Temple and Schur bounds for Ni₄Mn₂ as a ring of 5 with one edge capped

Sites 1, 2, 4, 6 are Ni²⁺ (s = 1); sites 3, 5 are Mn²⁺ (s = 5/2). H = Σ J Sᵢ·Sⱼ over 7 bonds (model values, cm⁻¹):
J = 8 on 3–4, 4–5
J = −8 on 1–2, 2–6
J = −6 on 1–6
J = 4 on 2–3
J = 3 on 1–5
Bound E(S), the lowest energy of total spin S, and find the ground state's spin.

Bounds are rounded outwards (lower ones down, upper ones up), and the squared elements w and the terms of Schur's sum are rounded up. Errors and differences come from the printed numbers.

With S(…) summing spins, H is H₀ = −6 S₁·S₆ − 8 S(1,6)·S₂ + 8 S(3,5)·S₄ plus V = 3 S₁·S₅ + 4 S₂·S₃. If S(1,6), S(1,2,6), S(3,5) and S(3,4,5) have spins a, b, c and d, H₀ has Kambe's levels ε = a(a+1) − 4 b(b+1) − 4 c(c+1) + 4 d(d+1) + 12. Piece by piece,
  3 S₁·S₅ ≥ −3×1×(5/2 + 1) = −10.5
  4 S₂·S₃ ≥ −4×1×(5/2 + 1) = −14
So V ≥ −10.5 − 14 = −24.5.

By Weyl, a sector's nth level is at least its nth ε − 24.5; ρ is this bound for n = 2. Its first Kambe state has ⟨H⟩ = η ≥ E, where each bond of V adds J × projection factors × the dot product of the groups it joins. V's squared elements w to other states follow from 6j symbols, and only nonzero ones are listed. Temple gives E ≥ η − Σw/(ρ − η) if η < ρ. The Schur complement gives E ≥ L if L < ρ and Σ w/(ε − 24.5 − L) ≤ η − L.

S = 1, 51 multiplets: (a, b, c, d) = (2, 3, 5, 4) at ε = −70, (2, 3, 4, 3) at −62, (2, 3, 3, 2) at −54, (1, 2, 4, 3) at −42, …
  η = −70 + 3×(1/3)×(3/5)×(−15) + 4×(1/3)×(3/5)×(−15) = −91, and ρ = −86.5.
  To (2, 3, 4, 3) at −62: w = (3 − 4)²×55/432 < 0.1274
  To (1, 2, 4, 3) at −42: w = 3²×55/72 = 6.875
  To (2, 2, 4, 3) at −38: w = (3 + 2×4)²×55/216 < 30.82
  To (2, 3, 4, 4) at −30: w = (3 − 4)²×11/144 < 0.07639
  Temple: E ≥ −91 − 37.89879/4.5 ≥ −99.422, worse than Weyl's −94.5.
  Schur: L = −92.324 works, as 0.1274/5.824 + 6.875/25.824 + 30.82/29.824 + 0.07639/37.824 ≤ 0.0219 + 0.2663 + 1.0334 + 0.0021 = 1.3237 ≤ 1.324.

S = 2, 70 multiplets: (a, b, c, d) = (2, 3, 5, 4) at ε = −70, (2, 3, 4, 3) at −62, (2, 3, 3, 2) at −54, (1, 2, 5, 4) at −50, …
  η = −70 + 3×(1/3)×(3/5)×(−13) + 4×(1/3)×(3/5)×(−13) = −88.2, and ρ = −86.5.
  To (2, 3, 4, 3) at −62: w = (3 − 4)²×1375/3888 < 0.3537
  To (1, 2, 5, 4) at −50: w = 3²×3/5 = 5.4
  To (2, 2, 5, 4) at −46: w = (3 − 2×4)²×1/5 = 5
  To (1, 2, 4, 3) at −42: w = 3²×275/432 < 5.73
  To (2, 2, 4, 3) at −38: w = (3 + 2×4)²×275/1296 < 25.68
  To (2, 3, 4, 4) at −30: w = (3 − 4)²×1859/32400 < 0.05738
  To (2, 3, 5, 5) at −30: w = (3 + 4)²×1/25 = 1.96
  To (1, 2, 4, 4) at −10: w = 3²×11/2160 < 0.04584
  To (2, 2, 4, 4) at −6: w = (3 + 2×4)²×11/6480 < 0.2055
  To (2, 3, 4, 5) at 10: w = (3 − 4)²×1/12150 < 0.00008231
  Temple: E ≥ −88.2 − 44.43250231/1.7 ≥ −114.337, worse than Weyl's −94.5.
  Schur: L = −90.131 works, as 0.3537/3.631 + 5.4/15.631 + 5/19.631 + 5.73/23.631 + 25.68/27.631 + 0.05738/35.631 + 1.96/35.631 + 0.04584/55.631 + 0.2055/59.631 + 0.00008231/75.631 ≤ 0.0975 + 0.3455 + 0.2547 + 0.2425 + 0.9294 + 0.0017 + 0.0551 + 0.0009 + 0.0035 + 0.0001 = 1.9309 ≤ 1.931.

S = 3, 74 multiplets: (a, b, c, d) = (2, 3, 5, 4) at ε = −70, (2, 3, 4, 3) at −62, (2, 3, 3, 2) at −54, (1, 2, 5, 4) at −50, …
  η = −70 + 3×(1/3)×(3/5)×(−10) + 4×(1/3)×(3/5)×(−10) = −84, and ρ = −86.5.
  To (2, 3, 4, 3) at −62: w = (3 − 4)²×605/972 < 0.6225
  To (1, 2, 5, 4) at −50: w = 3²×33/25 = 11.88
  To (2, 2, 5, 4) at −46: w = (3 − 2×4)²×11/25 = 11
  To (1, 2, 4, 3) at −42: w = 3²×605/1296 < 4.202
  To (2, 2, 4, 3) at −38: w = (3 + 2×4)²×605/3888 < 18.83
  To (2, 3, 4, 4) at −30: w = (3 − 4)²×11/324 < 0.03396
  To (2, 3, 5, 5) at −30: w = (3 + 4)²×1/11 < 4.455
  To (1, 2, 4, 4) at −10: w = 3²×121/10800 < 0.1009
  To (1, 2, 5, 5) at −10: w = 3²×3/1100 < 0.02455
  To (2, 2, 4, 4) at −6: w = (3 + 2×4)²×121/32400 < 0.4519
  To (2, 2, 5, 5) at −6: w = (3 − 2×4)²×1/1100 < 0.02273
  To (2, 3, 4, 5) at 10: w = (3 − 4)²×1/5346 < 0.0001871
  To (1, 2, 4, 5) at 30: w = 3²×1/178200 < 0.00005051
  To (2, 2, 4, 5) at 34: w = (3 + 2×4)²×1/534600 < 0.0002264
  Temple fails, as η ≥ ρ.
  Schur: L = −87.384 works, as 0.6225/0.884 + 11.88/12.884 + 11/16.884 + 4.202/20.884 + 18.83/24.884 + 0.03396/32.884 + 4.455/32.884 + 0.1009/52.884 + 0.02455/52.884 + 0.4519/56.884 + 0.02273/56.884 + 0.0001871/72.884 + 0.00005051/92.884 + 0.0002264/96.884 ≤ 0.7042 + 0.9221 + 0.6516 + 0.2013 + 0.7568 + 0.0011 + 0.1355 + 0.002 + 0.0005 + 0.008 + 0.0004 + 0.0001 + 0.0001 + 0.0001 = 3.3838 ≤ 3.384.

S = 4, 66 multiplets: (a, b, c, d) = (2, 3, 5, 4) at ε = −70, (2, 3, 4, 3) at −62, (2, 3, 3, 2) at −54, (1, 2, 5, 4) at −50, …
  η = −70 + 3×(1/3)×(3/5)×(−6) + 4×(1/3)×(3/5)×(−6) = −78.4, and ρ = −86.5.
  To (2, 3, 4, 3) at −62: w = (3 − 4)²×275/324 < 0.8488
  To (1, 2, 5, 4) at −50: w = 3²×243/125 = 17.496
  To (2, 2, 5, 4) at −46: w = (3 − 2×4)²×81/125 = 16.2
  To (1, 2, 4, 3) at −42: w = 3²×121/432 < 2.521
  To (2, 2, 4, 3) at −38: w = (3 + 2×4)²×121/1296 < 11.3
  To (2, 3, 4, 4) at −30: w = (3 − 4)²×11/900 < 0.01223
  To (2, 3, 5, 5) at −30: w = (3 + 4)²×39/275 < 6.95
  To (1, 2, 4, 4) at −10: w = 3²×33/2000 = 0.1485
  To (1, 2, 5, 5) at −10: w = 3²×63/5500 < 0.1031
  To (2, 2, 4, 4) at −6: w = (3 + 2×4)²×11/2000 = 0.6655
  To (2, 2, 5, 5) at −6: w = (3 − 2×4)²×21/5500 < 0.09546
  To (2, 3, 4, 5) at 10: w = (3 − 4)²×13/44550 < 0.0002919
  To (1, 2, 4, 5) at 30: w = 3²×7/297000 < 0.0002122
  To (2, 2, 4, 5) at 34: w = (3 + 2×4)²×7/891000 < 0.0009507
  Temple fails, as η ≥ ρ.
  Schur: L = −86.67 works, as 0.8488/0.17 + 17.496/12.17 + 16.2/16.17 + 2.521/20.17 + 11.3/24.17 + 0.01223/32.17 + 6.95/32.17 + 0.1485/52.17 + 0.1031/52.17 + 0.6655/56.17 + 0.09546/56.17 + 0.0002919/72.17 + 0.0002122/92.17 + 0.0009507/96.17 ≤ 4.993 + 1.4377 + 1.0019 + 0.125 + 0.4676 + 0.0004 + 0.2161 + 0.0029 + 0.002 + 0.0119 + 0.0017 + 0.0001 + 0.0001 + 0.0001 = 8.2605 ≤ 8.27.

Diagonalization certifies −91.88223 ≤ E(1) ≤ −91.88222. Errors from that upper end, relative to η − E ≈ −91 + 91.88222 = 0.88222, with Schur and Ritz keeping the lowest Kambe states exactly:
  Weyl: ≥ −94.5 (297%)
  Temple: ≥ −99.422 (855%)
  1 state: ≥ −92.324 (50%), ≤ −91 (100%)
  2 states: ≥ −92.307 (48%), ≤ −91.009 (99.0%)
  3 states: ≥ −92.307 (48%), ≤ −91.009 (99.0%)
  5 states: ≥ −91.895 (1.4%), ≤ −91.855 (3.1%)
  10 states: ≥ −91.894 (1.3%), ≤ −91.857 (2.9%)
  16 states: ≥ −91.88248 (0.029%), ≤ −91.88152 (0.079%)
Second-order perturbation theory, −91 − 0.1274/8 − 6.875/28 − 30.82/32 − 0.07639/40 ≈ −92.226, is too low by 39% of η − E.

For other spins Weyl gives E(5) ≥ −94.5 from (2, 3, 5, 4), E(6) ≥ −94.5 from (2, 3, 5, 4), E(7) ≥ −94.5 from (2, 3, 5, 4), E(0) ≥ −86.5 from (2, 3, 4, 3), and no less for the rest. Schur improves that to E(5) ≥ −86.578, E(6) ≥ −86.533 and E(7) ≥ −56.509. So S = 1 is lowest, by between −90.131 + 91.88222 = 1.75122 and −88.2 + 91.88223 = 3.68223 cm⁻¹.